A few dressed operators in place of all of T1 and T2: 6 electrons in 5 orbitals of hydrazoic acid with its N1–H bond stretched to 2.35 Å

Hydrazoic acid (HN₃, SMILES N=[N+]=[N-], with its heavy atoms numbered from the left), with its N1–H bond stretched from 1.00 to 2.35 Å. Bond lengths in Å: N1–N2 1.19; N2–N3 1.12. We keep 6 electrons in 5 localized RHF/cc-pVDZ orbitals, and freeze the other 16. Filled in the mean field: 1 = σ(N1–N2), 2 = π(N2–N3), 3 = π(N1–N2). Empty: 4 = π*(N1–N2–N3), 5 = σ*(N1–N2).

H = Σ h_pq E_pq + ½ Σ (pq|rs)(E_pq E_rs − δ_qr E_ps), where E_pq = a_p†a_q + b_p†b_q, and a and b annihilate up and down electrons. Our bounds are for this finite model, defined by these rounded integrals, with h_pq = h_qp, (pq|rs) = (qp|rs) = (rs|pq) and all others zero. All energies are in millihartree.
h11 = −4163, h22 = −2637, h33 = −2879, h44 = −2482, h55 = −2499, h15 = 76, h23 = −293, h24 = 364, h34 = 67
(11|11) = 897, (11|22) = 406, (11|33) = 603, (11|44) = 542, (11|55) = 802, (22|22) = 587, (22|33) = 332, (22|44) = 501, (22|55) = 382, (33|33) = 576, (33|44) = 460, (33|55) = 611, (44|44) = 535, (44|55) = 533, (55|55) = 802
(12|12) = 13, (13|13) = 69, (14|14) = 29, (15|15) = 178, (23|23) = 29, (24|24) = 133, (25|25) = 10, (34|34) = 120, (35|35) = 36, (45|45) = 37
(11|15) = −30, (11|23) = 66, (11|24) = −138, (11|34) = −1, (22|15) = −78, (22|23) = 8, (22|24) = 49, (22|34) = −110, (33|15) = 58, (33|23) = 22, (33|24) = −90, (33|34) = 85, (44|15) = −53, (44|23) = 29, (44|24) = −40, (44|34) = −48, (55|15) = 26, (55|23) = 48, (55|24) = −130, (55|34) = 46
(12|13) = 20, (12|14) = −17, (12|25) = −10, (12|35) = −9, (12|45) = 17, (13|14) = −17, (13|25) = −18, (13|35) = 17, (13|45) = 44, (14|25) = 13, (14|35) = 23, (14|45) = −18, (15|23) = −37, (15|24) = 30, (15|34) = 109, (23|24) = −53, (23|34) = −26, (24|34) = −6, (25|35) = 5, (25|45) = −17, (35|45) = 5

Can we bound the energy E of the lowest singlet to within 0.2 with a few well-chosen sums of cubic operators? The variational 2-RDM (two-electron reduced density matrix) lower bound, or bootstrap, is a semidefinite program. Its unknowns are the one- and two-body moments (expectation values), and it minimizes ⟨H⟩ under conditions that the true state meets. The moments that it finds, the minimizer, need not be those of any state. They can be taken real, and averaged over spin rotations and the changes of orbitals' signs that leave H unchanged. We start with the sum rules ⟨N⟩ = 6, ⟨E_pq N⟩ = 6⟨E_pq⟩ and ⟨S²⟩ = 0, and with ⟨O†O⟩ ≥ 0 for every O that removes two electrons (the P condition), adds two (Q) or moves one (G). The three-index conditions T1 and T2 are large, so we impose them only on a few chosen operators, such as eigenvectors of their matrices at the current minimizer. Each can give a separate inequality, or a row of a small matrix, which covers their combinations too. At each step we try further conditions, shortlist them by their results, and from that list keep the cheapest that meets the target, or else the cheapest that gains at least nine tenths as much as the best.

For orbital 1, say, α1 = a1†a1, β1 = b1†b1, α1′ = 1 − α1, n1 = E11, m1 = 2 − n1, S1 is its spin, and z1 and d1 project on zero and double occupation. A configuration lists the number of electrons in each orbital. The upper bound comes from a trial state, here the lowest singlet eigenvector, at −12212.847. Its main configurations, with their weights rounded down, are 22200 95.8%, 20220 1.3%, 22020 1.2%, 12111 0.62%, 21120 0.31%, 02202 0.24%. Numbers are computed in floating point unless they are called proved. Proved bounds are rounded outwards. Unproved energies and gains can be off by 1 in their last digit, as we round them so that they add up. Working uses the printed numbers, an expectation value given without working uses the unrounded moments, and a 0 may be a small number rounded.

Step 1. P, Q and G give −12214.309, which leaves a gap of 1.462. We show a few of the moments, rounded, in units of 10⁻⁵. We mostly pick ones that differ a lot from the trial state's, or that a test below depends on.
moment | meaning | trial state | minimizer
d5 | σ*(N1–N2) doubly occupied | 296 | 359
m3n5 | holes in π(N1–N2) times electrons in σ*(N1–N2) | 843 | 1212
n4n5 | electrons in π*(N1–N2–N3) times electrons in σ*(N1–N2) | 778 | 1244
S3·S5 | spin correlation of π(N1–N2) and σ*(N1–N2) | 135 | 210
S4·S5 | spin correlation of π*(N1–N2–N3) and σ*(N1–N2) | −219 | −325
E43² | a pair from π(N1–N2) to π*(N1–N2–N3) | −21814 | −22546
E51² | a pair from σ(N1–N2) to σ*(N1–N2) | −10150 | −10884
Against the trial state, the minimizer changes the terms of H that move no electrons by +2.27. Among the others, it saves most on moving a pair from σ(N1–N2) to σ*(N1–N2) (−1.31), then a pair from π(N1–N2) to π*(N1–N2–N3) (−0.88), then a pair from π(N2–N3) to π*(N1–N2–N3) (−0.59).

Erdahl's T1 condition is ⟨O†O + OO†⟩ ≥ 0 for any sum O of products of three annihilators. The three-body terms cancel. T2 is like T1, but for products of a creator followed by two annihilators.
We count one eigenvector for each spin multiplet, and mark the quartets with a star. T1's lowest eigenvalues are −181, −155, −116, −112, −93, −54. T2's lowest eigenvalues are −287, −243, −212, −178, −175, −162. The lowest eigenvector of T2 begins 0.50 a5†b4a4 − 0.32 a3†a5b3 − 0.29 a5†b5a5 + 0.26 a1†b4a3 − 0.24 a4†b5a3. These terms carry 56% of its weight, and on their own give ⟨O†O + OO†⟩ = 725, so the small terms are what makes it negative.

To find the numbered tests, we scan thousands of simple three-index inequalities at the minimizer, and pick a few that it breaks, favouring short ones with a large estimated gain.

(1) This tests the spins and occupations of σ(N1–N2), π*(N1–N2–N3) and σ*(N1–N2) with the T2 operators u = b5†a4a5 and v = b1†a1a4, writing (u,v) for ⟨u†v + vu†⟩.
(u,u) = ⟨α4α5β5′ + α4′α5′β5⟩ = ⟨β5 + α4α5 − α4β5 − α5β5⟩ = 704 + 203 − 419 − 359 = 129
(v,v) = ⟨α1β1′α4 + α1′β1α4′⟩ = ⟨α1′ − α1′β1′ − α1′α4 + β1′α4⟩ = 640 − 324 − 178 + 289 = 427
(u,v) = ⟨a1†b5†b1a5⟩ = 288
For O = 3u − 2v, (O,O) = 9(129) + 4(427) − 12(288) = −587, which is impossible. The trial state gives 28.9.

T2′ extends T2 by letting each of its two squares add its own single annihilators, on any of the same orbitals, to O. Three sets in braces give the orbitals for each of O's three factors. Hastings's perturbative operators are [T, a_p] for empty p and [T†, a_p] for filled p, where T = ½ Σ (pi|qj) E_pi E_qj/(ε_i + ε_j − ε_p − ε_q), over filled i, j and empty p, q, has the double excitations of first-order perturbation theory, and ε is the diagonal of the Fock matrix.
A condition's cost is its number of Lagrange multipliers: one for an equation or inequality, and r(r + 1)/2 for each spin block with r rows, which makes 1000 for P, Q and G. Its gain is the rise in the bound when we add it and solve again.
To search for good orbitals for a type of condition, we estimate the gains of many choices, solve with up to three of the most promising, and list the best. Other candidates may just take the orbitals of a numbered test. In all we solve with 13 conditions, and list 12.
condition | cost | gain
lowest T1 eigenvector | 1 | 0.275
lowest T2 eigenvector | 1 | 0.372
(1) alone | 1 | 0.176
4 lowest T1 eigenvectors as separate inequalities | 4 | 0.429
4 lowest T2 eigenvectors as separate inequalities | 4 | 0.428
7 lowest T1 eigenvectors as separate inequalities | 7 | 0.460
8 lowest T2 eigenvectors as separate inequalities | 8 | 0.655
4 lowest T1 eigenvectors as one matrix | 10 | 0.448
4 lowest T2 eigenvectors as one matrix | 10 | 0.552
T2 on {4,5}†{5}{1,3} | 46 | 0.139
T2′ on the commutators [H, a_p] | 120 | 0.000
T2′ on the perturbative operators | 120 | 0.003
We keep the 8 lowest T2 eigenvectors as separate inequalities, and the gap falls to 0.807.

Step 2.
moment | meaning | trial state | minimizer
n5 | electrons in σ*(N1–N2) | 1291 | 1384
m3n5 | holes in π(N1–N2) times electrons in σ*(N1–N2) | 843 | 990
S1·S4 | spin correlation of σ(N1–N2) and π*(N1–N2–N3) | 142 | 163
S1·S5 | spin correlation of σ(N1–N2) and σ*(N1–N2) | −448 | −464
E51E43 | electrons from σ(N1–N2) to σ*(N1–N2) and from π(N1–N2) to π*(N1–N2–N3) | −14691 | −15140

T1's lowest eigenvalues are −57, −48, −40, −31, −21, −16. T2's lowest eigenvalues are −121, −92, −89, −80, −71, −67*. The lowest eigenvector of T2 begins 0.37 a4†b4a1 + 0.33 a4†a5b4 − 0.30 a3†b4a1 + 0.24 a1†b5a1 + 0.22 b4†b5b3. These terms carry 44% of its weight, and on their own give ⟨O†O + OO†⟩ = 5677.

(2) This tests the amplitude for moving an electron from σ(N1–N2) to σ*(N1–N2) with the T2 operators u = b1†a1a5, v = b4†a4a5 and w = b4†a1a4.
(u,u) = ⟨α1β1′α5 + α1′β1α5′⟩ = ⟨α1′ − α1′β1′ − α1′α5 + β1′α5⟩ = 641 − 279 − 622 + 312 = 52
(v,v) = ⟨α4β4′α5 + α4′β4α5′⟩ = ⟨β4 − α4β4 + α4α5 − β4α5⟩ = 3400 − 2996 + 148 − 295 = 257
(w,w) = ⟨α1α4β4′ + α1′α4′β4⟩ = ⟨α4 − α1′α4 + α1′β4 − α4β4⟩ = 3400 − 166 + 275 − 2996 = 513
(u,v) = ⟨−a1†b4†b1a4⟩ = 109
(u,w) = ⟨−a5†b4†b1a4⟩ = −81
(v,w) = ⟨−a5†a1α4 + a5†a1β4⟩ = −205 + 286 = 81
For O = 5u − 2v + w, (O,O) = 25(52) + 4(257) + 513 − 20(109) + 10(−81) − 4(81) = −473, which is impossible. The trial state gives 275.

Eigenvectors halfway to the trial state are taken at the mean of its moments and the minimizer's.
condition | cost | gain
lowest T1 eigenvector | 1 | 0.055
4 lowest T1 eigenvectors as separate inequalities | 4 | 0.118
4 lowest T2 eigenvectors as separate inequalities | 4 | 0.161
(2) with any coefficients | 6 | 0.006
4 lowest T1 eigenvectors as one matrix | 10 | 0.140
4 lowest T1 eigenvectors halfway to the trial state as one matrix | 10 | 0.159
4 lowest T2 eigenvectors as one matrix | 10 | 0.190
4 lowest T2 eigenvectors halfway to the trial state as one matrix | 10 | 0.226
T1 on {5}{4,5}{1,3,5} | 31 | 0.024
4 lowest T2 eigenvectors in one matrix with those kept | 67 | 0.253
We keep the 4 lowest T2 eigenvectors in one matrix with those kept, and the gap falls to 0.554.

Step 3.
moment | meaning | trial state | minimizer
z1 | σ(N1–N2) empty | 270 | 281
m1m2 | holes in σ(N1–N2) times holes in π(N2–N3) | 63 | 145
m2n5 | holes in π(N2–N3) times electrons in σ*(N1–N2) | 71 | 160
E21E54 | electrons from σ(N1–N2) to π(N2–N3) and from π*(N1–N2–N3) to σ*(N1–N2) | −28 | −137
E51E43 | electrons from σ(N1–N2) to σ*(N1–N2) and from π(N1–N2) to π*(N1–N2–N3) | −14691 | −14963

T1's lowest eigenvalues are −33, −24, −22, −19, −3.4, −2.6. T2's lowest eigenvalues are −60, −50, −46, −44, −37*, −36. The lowest eigenvector of T2 begins 0.35 a4†b4a1 + 0.31 a3†b4a1 − 0.25 a4†a4b1 − 0.25 a1†b1a1 − 0.25 a4†a5b4. These terms carry 41% of its weight, and on their own give ⟨O†O + OO†⟩ = 6061.

(3) This tests the amplitude for moving two electrons from σ(N1–N2) and π*(N1–N2–N3) to π(N1–N2) and σ*(N1–N2) with the T2 operators u = b1†a1a5, v = b3†a1a4 and w = b2†a1a4.
(u,u) = ⟨α1β1′α5 + α1′β1α5′⟩ = ⟨α1′ − α1′β1′ − α1′α5 + β1′α5⟩ = 634 − 281 − 614 + 308 = 47
(v,v) = ⟨α1β3′α4 + α1′β3α4′⟩ = ⟨α1′ − α1′β3′ − α1′α4 + β3′α4⟩ = 634 − 256 − 163 + 1463 = 1678
(w,w) = ⟨α1β2′α4 + α1′β2α4′⟩ = ⟨α1′ − α1′β2′ − α1′α4 + β2′α4⟩ = 634 − 39 − 163 + 1555 = 1987
(u,v) = ⟨−a5†b3†b1a4⟩ = 232
(u,w) = ⟨−a5†b2†b1a4⟩ = 62
(v,w) = ⟨b3†b2α1′ − b3†b2α4⟩ = −63 − 918 = −981
For O = 14u − 3v − 2w, (O,O) = 196(47) + 9(1678) + 4(1987) − 84(232) − 56(62) + 12(−981) = −2470, which is impossible. The trial state gives 1242.

condition | cost | gain
lowest T1 eigenvector | 1 | 0.060
4 lowest T1 eigenvectors as separate inequalities | 4 | 0.074
4 lowest T2 eigenvectors as separate inequalities | 4 | 0.109
(3) with any coefficients | 6 | 0.028
4 lowest T1 eigenvectors as one matrix | 10 | 0.101
4 lowest T2 eigenvectors as one matrix | 10 | 0.112
T2 on {2,3}†{2}{3} | 13 | 0.003
6 lowest T1 eigenvectors as one matrix | 21 | 0.107
8 lowest T2 eigenvectors as one matrix | 29 | 0.145
4 lowest T2 eigenvectors in one matrix with those kept | 121 | 0.161
We keep the 8 lowest T2 eigenvectors as one matrix, and the gap falls to 0.409.

Step 4.
moment | meaning | trial state | minimizer
d5 | σ*(N1–N2) doubly occupied | 296 | 305
m3 | holes in π(N1–N2) | 3695 | 3869
S1·S5 | spin correlation of σ(N1–N2) and σ*(N1–N2) | −448 | −473
S3·S4 | spin correlation of π(N1–N2) and π*(N1–N2–N3) | −525 | −595
E51E43 | electrons from σ(N1–N2) to σ*(N1–N2) and from π(N1–N2) to π*(N1–N2–N3) | −14691 | −15057
Against the trial state, the minimizer changes the terms of H that move no electrons by +1.71. Among the others, it saves most on moving two electrons from σ(N1–N2) and π(N1–N2) to π*(N1–N2–N3) and σ*(N1–N2) (−0.65), then an electron from π(N1–N2) to π*(N1–N2–N3) (−0.51), then a pair from π(N1–N2) to π*(N1–N2–N3) (−0.39).

T1's lowest eigenvalues are −14, −10, −9.4, −6.8, −5.2, −4.3. T2's lowest eigenvalues are −26, −22, −22, −22, −20, −20. The lowest eigenvector of T2 begins 0.39 a4†a5b1 + 0.34 a3†a4b3 − 0.31 a3†b1a1 + 0.27 b4†b5b1 + 0.26 a5†b5a4. These terms carry 50% of its weight, and on their own give ⟨O†O + OO†⟩ = 212.

(4) This tests the amplitude for moving two electrons from σ(N1–N2) and σ*(N1–N2) to π*(N1–N2–N3) with the T2 operators u = b5†a4a5, v = b1†a1a4 and w = b4†a1a5.
(u,u) = ⟨α4α5β5′ + α4′α5′β5⟩ = ⟨β5 + α4α5 − α4β5 − α5β5⟩ = 216
(v,v) = ⟨α1β1′α4 + α1′β1α4′⟩ = ⟨α1′ − α1′β1′ − α1′α4 + β1′α4⟩ = 455
(w,w) = ⟨α1β4′α5 + α1′β4α5′⟩ = ⟨α5 + α1′β4 − α1′α5 − β4α5⟩ = 28
(u,v) = ⟨a1†b5†b1a5⟩ = 315
(u,w) = ⟨−a4†b4†b5a1⟩ = 26
(v,w) = ⟨−a4†b4†b1a5⟩ = 26
For O = 3u − 2v − w, (O,O) = 9(216) + 4(455) + 28 − 12(315) − 6(26) + 4(26) = −40, which is impossible. The trial state gives 33.

condition | cost | gain
lowest T1 eigenvector | 1 | 0.010
4 lowest T1 eigenvectors as separate inequalities | 4 | 0.018
4 lowest T2 eigenvectors as separate inequalities | 4 | 0.019
(4) with any coefficients | 6 | 0.005
8 lowest T1 eigenvectors as separate inequalities | 8 | 0.024
4 lowest T1 eigenvectors as one matrix | 10 | 0.021
4 lowest T2 eigenvectors as one matrix | 10 | 0.022
4 lowest T2 eigenvectors halfway to the trial state as one matrix | 10 | 0.054
T1 on {1,5}{1,5}{2,3} | 39 | 0.004
4 lowest T2 eigenvectors in one matrix with those kept | 256 | 0.075
We keep the 4 lowest T2 eigenvectors in one matrix with those kept, and the gap falls to 0.334.

Step 5. The unit is now 10⁻⁴.
moment | meaning | trial state | minimizer
m3 | holes in π(N1–N2) | 370 | 355
n4 | electrons in π*(N1–N2–N3) | 678 | 665
S3·S4 | spin correlation of π(N1–N2) and π*(N1–N2–N3) | −53 | −47
E42² | a pair from π(N2–N3) to π*(N1–N2–N3) | −2295 | −2316
E41E53 | electrons from σ(N1–N2) to π*(N1–N2–N3) and from π(N1–N2) to σ*(N1–N2) | 289 | 328

T1's lowest eigenvalues are −0.8, −0.7, −0.5, −0.4, −0.3, −0.2. T2's lowest eigenvalues are −2.5, −2.0, −1.9, −1.7, −1.6, −1.4. The lowest eigenvector of T2 begins 0.48 b3†b4b2 + 0.47 a3†a4b2 − 0.43 a3†a4b3 − 0.36 b3†b4b3 − 0.20 a2†b4a3. These terms carry 81% of its weight, and on their own give ⟨O†O + OO†⟩ = 1326.

condition | cost | gain
lowest T1 eigenvector | 1 | 0.006
4 lowest T1 eigenvectors as separate inequalities | 4 | 0.016
4 lowest T2 eigenvectors as separate inequalities | 4 | 0.019
7 lowest T1 eigenvectors as separate inequalities | 7 | 0.016
8 lowest T2 eigenvectors as separate inequalities | 8 | 0.027
4 lowest T1 eigenvectors as one matrix | 10 | 0.017
4 lowest T2 eigenvectors as one matrix | 10 | 0.032
4 lowest T2 eigenvectors in one matrix with those kept | 354 | 0.057
We keep the 4 lowest T2 eigenvectors in one matrix with those kept, and the gap falls to 0.277.

Step 6. The unit is now 10⁻⁵.
moment | meaning | trial state | minimizer
z2 | π(N2–N3) empty | 1371 | 1382
S1·S3 | spin correlation of σ(N1–N2) and π(N1–N2) | −203 | −224
S4·S5 | spin correlation of π*(N1–N2–N3) and σ*(N1–N2) | −219 | −240
E32 | an electron from π(N2–N3) to π(N1–N2) | 1628 | 1617
E51E43 | electrons from σ(N1–N2) to σ*(N1–N2) and from π(N1–N2) to π*(N1–N2–N3) | −14691 | −14949

T1's lowest eigenvalues are −6.3, −5.9, −2.8, −2.2, −0.8, −0.8. T2's lowest eigenvalues are −18, −14, −13, −13, −10, −9.3*. The lowest eigenvector of T2 begins 0.44 a2†a3b2 + 0.35 a2†b3a3 + 0.29 b2†b3b2 + 0.29 a2†a4b3 − 0.27 a2†b4a3. These terms carry 56% of its weight, and on their own give ⟨O†O + OO†⟩ = 9619.

(5) This tests the amplitude for moving an electron from π(N2–N3) to π(N1–N2) with the T2 operators u = b2†a2a3, v = b3†a2a3 and w = b2†a2a4.
(u,u) = ⟨α2β2′α3 + α2′β2α3′⟩ = ⟨β2′ − α2′β2′ + α2′α3′ − β2′α3′⟩ = 23
(v,v) = ⟨α2α3β3′ + α2′α3′β3⟩ = ⟨β3′ + α2′α3′ − α2′β3′ − α3′β3′⟩ = 415
(w,w) = ⟨α2β2′α4 + α2′β2α4′⟩ = ⟨α2′ − α2′β2′ − α2′α4 + β2′α4⟩ = 165
(u,v) = ⟨−b3†b2 + b3†b2α2′ + b3†b2α3′⟩ = 100
(u,w) = ⟨−a4†a3α2′ + a4†a3β2′⟩ = −53
(v,w) = ⟨−a4†b3†b2a3⟩ = −162
For O = 10u − 2v + w, (O,O) = 100(23) + 4(415) + 165 − 40(100) + 20(−53) − 4(−162) = −287, which is impossible. The trial state gives 132.

condition | cost | gain
lowest T1 eigenvector | 1 | 0.007
4 lowest T1 eigenvectors as separate inequalities | 4 | 0.014
4 lowest T2 eigenvectors as separate inequalities | 4 | 0.026
3 lowest T1 eigenvectors halfway to the trial state as one matrix | 6 | 0.016
(5) with any coefficients | 6 | 0.007
4 lowest T1 eigenvectors as one matrix | 10 | 0.015
4 lowest T2 eigenvectors as one matrix | 10 | 0.033
4 lowest T2 eigenvectors halfway to the trial state as one matrix | 10 | 0.040
4 lowest T2 eigenvectors in one matrix with those kept | 468 | 0.058
We keep the 4 lowest T2 eigenvectors in one matrix with those kept, and the gap falls to 0.219.

We stop here, at our limit of six steps.

These six additions cost 1182, and fall short of the target. Leaving out each addition in turn would lose 0.000, 0.000, 0.000, 0.000, 0.000 and 0.058. For comparison, P, Q and G would leave 0.409 with all of T1 at a cost of 875, or 0.031 with all of T2′ at a cost of 10455.

For the conditions that we kept, the Lagrange multipliers write H as a constant plus terms with nonnegative expectation values (a sum-of-squares certificate, too long to print). Rounding them and the trial state, checking in exact arithmetic and rounding the result outwards proves −12213.067 ≤ E ≤ −12212.847.
Evaluating the certificate in the trial state shows where the remaining gap is, rounded so as to add up: 0.008 in P, 0.027 in Q, 0.108 in G, 0.002 in step 4's addition, 0.013 in step 5's addition and 0.061 in step 6's addition. The other conditions have under 0.001 each.